Finite-size gap criteria for a qutrit chain with a matrix-product ground state

On an infinite chain with the states |0⟩, |1⟩, |2⟩, Ω has amplitudes ⋯A(s₁)A(s₂)⋯, where
A(0) = [[0,3,0], [0,0,1], [0,0,0]]
A(1) = [[0,0,0], [2,0,0], [0,2,0]]
A(2) = [[3,0,0], [0,−2,0], [0,0,1]]
In H = Σhᵢ, each h projects 3 adjacent sites on the kernel of their density matrix in Ω. Bound the bulk gap Δ.

All bounds are rounded outwards (lower ones down, upper ones up). The percentage width comes from the printed bounds, as does the percentage after “at least”, which is rounded down.

The entries of A(s₁)A(s₂)A(s₃) give the 3-site states that occur in Ω:
(1,1): 18|012⟩ − 12|021⟩ + 18|201⟩ + 27|222⟩
(1,2): 6|001⟩ + 18|010⟩ + 12|022⟩ − 18|202⟩ + 27|220⟩
(1,3): 3|002⟩ − 6|020⟩ + 9|200⟩
(2,1): 4|011⟩ + 12|101⟩ + 18|122⟩ − 12|212⟩ + 8|221⟩
(2,2): −4|012⟩ + 2|021⟩ − 12|102⟩ + 18|120⟩ − 4|201⟩ − 12|210⟩ − 8|222⟩
(2,3): 2|010⟩ + |022⟩ + 6|100⟩ − 2|202⟩ + 4|220⟩
(3,1): 12|112⟩ − 8|121⟩ + 4|211⟩
(3,2): 4|101⟩ + 12|110⟩ + 8|122⟩ − 4|212⟩ + 2|221⟩
(3,3): 2|102⟩ − 4|120⟩ + 2|210⟩ + |222⟩
They span 9 of 27 dimensions. Products of length 2 span all 3×3 matrices and 3 sites have exactly 9 zero-energy states. So on any longer stretch those differ only by their end indices, and Ω is the infinite chain's only one. The range of h is the orthogonal complement, spanned by these vectors:
|000⟩
|111⟩
|010⟩ + |202⟩; |001⟩ + |010⟩ − 2|022⟩; 3|001⟩ − 2|010⟩ + 2|202⟩ + 2|220⟩; 2|001⟩ + 2|010⟩ + 2|022⟩ + |100⟩ − 2|202⟩ − 4|220⟩
|002⟩ − |020⟩ − |200⟩; 2|002⟩ + |020⟩
|101⟩ + |212⟩; |011⟩ − |212⟩ − 2|221⟩; 3|011⟩ − 2|101⟩ + 2|122⟩ + 2|212⟩; 2|011⟩ + 2|101⟩ + |110⟩ − 4|122⟩ − 2|212⟩ + 2|221⟩
|012⟩ − |201⟩; |102⟩ − |210⟩; 3|021⟩ + |102⟩ + |120⟩ − |201⟩ + 2|222⟩; 3|012⟩ + 6|021⟩ − 2|102⟩ − 2|120⟩ + 4|201⟩ − |210⟩ − 2|222⟩
|112⟩ + |121⟩ − |211⟩; |121⟩ + 2|211⟩

H² is H plus anticommutators, and only those of overlapping terms can be negative. Projectors obey {h₁,h₂} ≥ −c(h₁ + h₂), where c² is the largest eigenvalue x < 1 of h₁h₂. Its distinct blocks with such an x above 0:
On the 10 states connected to |0001⟩ h₁ and h₂ have ranks 7 and 7; x = 0.09018
On the 4 states connected to |0002⟩ h₁ and h₂ have ranks 3 and 3; (49x − 16)(x − 1)² = 0; x = 16/49
On the 19 states connected to |0011⟩ h₁ and h₂ have ranks 12 and 12; x = 0.3223
On the 16 states connected to |0012⟩ h₁ and h₂ have ranks 10 and 10; x = 0.3662
So c ≤ 0.606, and likewise 0.848 at distance 2: H² ≥ (1 − 2Σc)H has coefficient −1.908 and fails.

Finite-size criteria. Let εₘ be the least nonzero level of m consecutive terms. Here ε₅ ≥ 0.3415, so for weights wⱼ the translates of (Σwⱼhⱼ)² sum to at least ε₅(Σwⱼ)²H/5, by Cauchy–Schwarz. That sum counts the products of terms n apart with weight qₙ = Σwⱼwⱼ₊ₙ. Compared with q₂H², it lacks only products of commuting terms, which are ≥ 0, and h² = h and {h,h′} ≤ h² + h′² bound its excess.
Knabe's flat weights: w = (1, 1, 1, 1, 1), q = (5, 4, 3, 2, 1), so 3H² + 4H ≥ (5²/5)·0.3415H, which is empty unless ε₅ > 4/5.
Gosset and Mozgunov's j(m + 1 − j): w = (5, 8, 9, 8, 5), q = (259, 224, 154, 80, 25), so 154H² + 245H ≥ (35²/5)·0.3415H, which is empty unless ε₅ > 1.

The transfer map E(X) = ΣA(s)XA(s)ᵀ is [[9,9,0], [4,4,1], [0,4,1]] on X₁₁,X₂₂,X₃₃, [[−6,3], [4,−2]] on X₁₂,X₂₃ (likewise transposed) and 3 on X₁₃ (likewise transposed). From (x + 8)²x²(x − 3)²(x³ − 14x² + 9x + 36) = 0 its top eigenvalue is λ = 13.10, with left eigenvector L = diag(1, 1.026, 0.08476) and right R = diag(1, 0.4559, 0.1507). The next in modulus is −8, so the correlation length is 2.03.

One site has density matrix [[0.2195,0,0], [0,0.2195,0], [0,0,0.5610]]. A single mode Σₓe^(ikx)(Oₓ − ⟨O⟩)Ω is orthogonal to Ω, so Δ is at most its energy f/S, where f and S are the Fourier sums over all x of ⟨O₀†HOₓ⟩ and of the connected Cₓ = ⟨O₀†Oₓ⟩. Cₓ and S come from unrounded values. Leaving out each O that repeats a bound:
O | ⟨O⟩ | C₀, C₁, C₂ | f | k | S | Δ ≤
|0⟩⟨0| | 0.219 | 0.171, −0.0428, −0.00201 | 0.358 − 0.192 cos k − 0.00128 cos 2k | π/3 | 0.132 | 1.99
|0⟩⟨1| | 0 | 0.219, 0.0221, 0.00506 | 0.376 − 0.0767 cos k − 0.0154 cos 2k | 0 | 0.277 | 1.03
|0⟩⟨2| | 0 | 0.561, −0.0981, 0.0525 | 0.8809 + 0.3806 cos k − 0.1700 cos 2k | π | 1.027 | 0.322
|2⟩⟨0| | 0 | 0.219, −0.0981, 0.0525 | 0.3559 − 0.1348 cos k + 0.01268 cos 2k | π | 0.6852 | 0.735
|2⟩⟨2| | 0.561 | 0.246, 0.0334, 0.00217 | 0.590 + 0.0898 cos k − 0.0215 cos 2k | 0 | 0.319 | 2.07
Optimizing a plane wave of one tensor B that replaces the A's on 1, 2, 3, 4 sites (18, 54, 162, 486 parameters, 1 s) gives Δ ≤ 0.267, 0.267, 0.259, 0.259 at k = π.

The lower bounds from each length follow, but no length makes a finite-size criterion positive. A semidefinite program also finds a γ for which H² − γH splits into positive m-term pieces and positive distant products, so Δ ≥ γ.
m | largest matrix | εₘ ≥ | unknowns in the program | γ | seconds
3 | 51 | 0.4129 | 458 | 0.141 | 0.2
4 | 141 | 0.3645 | 4210 | 0.230 | 15
5 | 393 | 0.3415 | – | not run | 0.3

So 0.230 ≤ Δ ≤ 0.259, a width of 11% of the upper bound. The level ε₅ exceeds Δ by at least 31%.

Multiplying A(0) by t and rebuilding h gives these brackets, from γ on 3 terms and B on 3 sites:
t | correlation length | Δ
1/3 | 2.32 | 0.0610 to 0.225
1/2 | 2.22 | 0.0958 to 0.243
1 | 2.03 | 0.141 to 0.259
2 | 1.87 | 0.213 to 0.289
3 | 1.81 | 0.241 to 0.312